²²F in the d5/2–s1/2 shell model with a Gaussian force, spin 6

²²F is modelled as one proton and five neutrons outside an inert ¹⁶O core, in the finite basis of the orbits 0d5/2 and 1s1/2 at ε = 0 and 0.9 MeV. They interact only through the force v exp(−r₁₂²/b²), for oscillator orbitals of length b, with v = −30, −30, 0 and 0 MeV in triplet-even, singlet-even, triplet-odd and singlet-odd states. Bound E, the lowest of the 3 levels with spin I = 6.

Bounds are rounded outwards (lower ones down, upper ones up). Gaps come from the printed numbers, and each set of other percentages is rounded to sum to 100%.

Diagonal elements of the interaction V, in MeV:
d5/2–d5/2, J = 0…5: −2.48, −1.45, −0.89, −1.20, −0.47, −2.35
d5/2–s1/2, J = 2, 3: −0.93, −2.32 (T = 0) and −1.39, 0 (T = 1)
s1/2–s1/2, J = 0, 1: −2.44, −2.44
Between J = 0 pairs in d5/2, s1/2, V ≈ [−2.48, −0.80; −0.80, −2.44].

Average over all determinants of protons (d5/2)¹, neutrons (d5/2)⁵. Pair counts times means of the unrounded V, isospin 0 then 1, are (35/12)·(−1.83897) + (145/12)·(−0.74414) for d5/2–d5/2. With Σε = 0, this centroid, taken without regard to spin, is −14.36.

H is the sum over 15 pairs of V + (ε₁ + ε₂)/5, whose lowest eigenvalues, with their (J, T), are at least −3.108 (0, 1), −2.628 (3, 0), −2.400 (1, 0) and −2.353 (5, 0). So E ≥ 15·(−3.108) ≥ −46.62. By Yang's bound one pair state holds at most 6·12/(2·16) = 9/4 pairs, so filling the multiplets gives E ≥ (27/4)·(−3.108) + (33/4)·(−2.628) ≥ −42.66.

Minimizing ⟨H⟩ over two-body density matrices that obey necessary conditions gives a lower bound. Coupled to good angular momentum, the matrix has 16 entries, with ⟨I²⟩ = 42 (which fixes the spin only on average) and ⟨T²⟩ ≥ 6. D, Q and G require ⟨O†O⟩ ≥ 0 for O = aa, a†a† and a†a, and T1 and T2 require ⟨O†O + OO†⟩ ≥ 0 for a†a†a† and a†a†a, in blocks labelled by the rank and isospin of O. Where a row's optimum clearly violates a block not yet imposed, one is named. The last row gives up isospin averaging, to fix exactly Z = 1 valence proton.
conditions | blocks, largest size | E ≥ | gap | violated eigenvalue | time
D | 8, 2 | −32.44 | 566% | G(1, 0): −3.6 | 10 ms
DQ | 16, 2 | −30.18 | 497% | G(1, 0): −2.0 | 20 ms
DG | 20, 3 | −18.40 | 135% | T2(3/2, 1/2): −0.18 | 30 ms
DQG | 28, 3 | −18.40 | 135% | T2(3/2, 1/2): −0.18 | 30 ms
+T1 | 40, 6 | −18.34 | 133% | T2(1/2, 1/2): −0.17 | 60 ms
+T2 | 55, 18 | −16.23 | 69% | – | 0.1 s
+sharp Z | 62, 36 | −14.78 | 24% | – | 0.3 s
From above, diagonalization (5 states, 10 ms) gives −13.99. So −14.78 ≤ E ≤ −13.99 MeV, with the lower bound from the +sharp Z row, whose own certificate isn't printed. Gaps to that upper bound are shares of 3.26 MeV, the depth of V's lowest eigenvalue.

In the trial state, the DQG certificate's squares make up its gap of 4.41 MeV (G 52%, D 48%). Of its 12 G blocks, these matter most. Listed, from unrounded values, are the lowest eigenvalue at the DQ optimum, the MeV lost if the block is dropped, its squares' value in the trial state, and the main transitions in its leading square.
block | eigenvalue | loss | value | transitions
(3, 0) | −0.52 | 3.5 | 1.53 | 42% d5/2→d5/2, 39% s1/2→d5/2, 19% d5/2→s1/2
(1, 0) | −2.00 | 2.8 | 0.64 | 87% s1/2→s1/2, 13% d5/2→d5/2
(1, 1) | −0.33 | 0.040 | 0.13 | 83% d5/2→d5/2, 17% s1/2→s1/2

The orbits' occupations (uncertified), and the number of pairs in the fullest J = 0 isotriplet:
optimum | d5/2 | s1/2 | pairs
DQ | 4.00 | 2.00 | 7.10
DQG | 4.74 | 1.26 | 1.37
+T1 | 4.55 | 1.45 | 1.42
+T2 | 4.78 | 1.22 | 0.77
diagonalization | 4.85 | 1.15 | 0.28

The lowest level of each of these spins, with the same H, has these two lower bounds and upper bound:
I | DQG | +T2, proton number fixed exactly | E ≤
0 | −21.21 | −16.90 | −15.49
1 | −21.08 | −17.26 | −15.88
2 | −20.83 | −17.33 | −15.86
3 | −20.46 | −17.12 | −15.90
4 | −19.95 | −16.66 | −15.99
5 | −19.26 | −15.92 | −15.38
6 | −18.40 | −14.78 | −13.99
These figures can't order I = 0, 1, 2 or 3 against I = 4. Above the I = 4 level, I = 5 lies at 0.07 to 1.28 and I = 6 lies at 1.21 to 2.67 MeV.